Ground-state energy of a 2:1 mixture of point ions with Z = 1 and 2 in 3 dimensions

Classical point ions of the species P and Q, with charges Z = 1 and 2, fill space in the proportions 2:1. The pair energy is Z_i Z_j/r. A rigid background of charge density −1 neutralizes them, so a formula unit takes the volume 4. Bound E₀, the infimum of the energy per formula unit P₂Q over all periodic arrangements, with any cell.

Bounds are rounded outwards (lower ones down, upper ones up). Gaps and other differences come from the printed bounds.

Spread each charge over a ball of radius a. That can only lower the repulsions, and the smeared system's field energy is nonnegative. Undoing the self-energy and the change in the background's attraction leaves −3Z²/(5a) − 2πZa²/5 per particle (Onsager, Lieb and Narnhofer). With one radius for all, the best volume is ΣZ²/ΣZ = 6/4, so a = 0.7101 and E₀ ≥ −7.605 (bounds use the unrounded a). It's better to let each cover just the background that it neutralizes, which gives −0.9Z²/a:
species | a | bound per particle | number
P | 0.62035 | −1.450793 | 2
Q | 0.78159 | −4.605980 | 1
The sum is E₀ ≥ −7.5076.

Neutral crystals can coexist as thick slabs, and their energies add. The table gives Ewald energies per particle. It has the pure crystals and the best compounds tried (overall or for this composition), whose free parameters are tuned within a range.
formula | structure type | if unmixed | change | value, at most
P | bcc | – | – | −1.444230
Q | bcc | – | – | −4.585146
PQ | CsCl | −3.014688 | −0.00043 | −3.015121
PQ₂ | MoSi₂ (c/a = 3.38) | −3.538174 | −0.00038 | −3.538551
P₂Q | MgCu₂ | −2.491202 | −0.0052 | −2.496429
P₂Q | MoSi₂ (c/a = 2.98) | −2.491202 | 0.0017 | −2.489548
P₂Q | AlB₂ (c/a = 0.73) | −2.491202 | 0.012 | −2.479558
The lowest combination with the right composition is P₂Q, with E ≤ −7.48928. Here P₂Q is Fd-3m (origin choice 1) with a = 3.175, Q at (0, 0, 0), P at (5/8, 5/8, 5/8). This state is 0.01832 above the better smearing bound. Overlaps account (from unrounded values) for 6.7% (P–P), 4.1% (P–Q) and 18.3% (Q–Q), and field energy for the rest.

More generally, replace each pair energy by a smooth h_ij(r) that is no larger. If the matrix of Fourier transforms ĥ_ij(k) is positive semidefinite, the sum of h over all pairs and self-pairs is a sum of squares over k, so keeping k = 0 alone gives E₀ ≥ [Σ n_i n_j ∫(h_ij − v_ij)/4 − Σ n_i h_ii(0)]/2, where n = 2, 1 and v_ij is the true pair energy. A semidefinite program takes h_ij as a Gaussian-smoothed pair energy plus a polynomial in r² times a Gaussian, and interval arithmetic verifies it. Its dual is the relaxed optimum, a set of neighbour shells (uncertified, and counted only above 0.02 neighbours) that no crystal need have. The uniform balls aren't among these functions, which is why a low degree can do worse. The table has the nearest shell of each kind of pair. Gaps are relative to the size of the upper bound.
method | P around P | Q around P | Q around Q | lower bound | gap | seconds (per Gaussian width)
one radius | – | – | – | −7.605 | 1.5% | –
own radii | – | – | – | −7.5076 | 0.24% | –
degree 3 | 13.2 at 1.17 | 2.03 at 1.33 | 13.8 at 1.50 | −7.5267 | 0.50% | 0.6
degree 7 | 8.84 at 1.14 | 3.73 at 1.30 | 8.24 at 1.45 | −7.49770 | 0.11% | 0.98
degree 15 | 5.79 at 1.14 | 5.96 at 1.29 | 4.48 at 1.45 | −7.49489 | 0.075% | 1.7
degree 25 | 5.61 at 1.14 | 6.1 at 1.29 | 4.26 at 1.45 | −7.49479 | 0.074% | 3.2
So −7.49479 ≤ E₀ ≤ −7.48928. For comparison, P₂Q has 6 P around P at 1.12, 6 Q around P at 1.32 and 4 Q around Q at 1.37.

Do the species mix? For one species with Z = 1 at density 1, the same method proves an energy ε of at least −1.448107 per particle. By scaling, a fully separated state, whatever its crystals, has E ≥ Σ n Z^(5/3) ε ≥ −7.49367, and the pure crystals above give E ≤ −7.47360. No trial state here is below −7.49367, so the bounds only show that mixing saves at most 0.02119 per formula unit.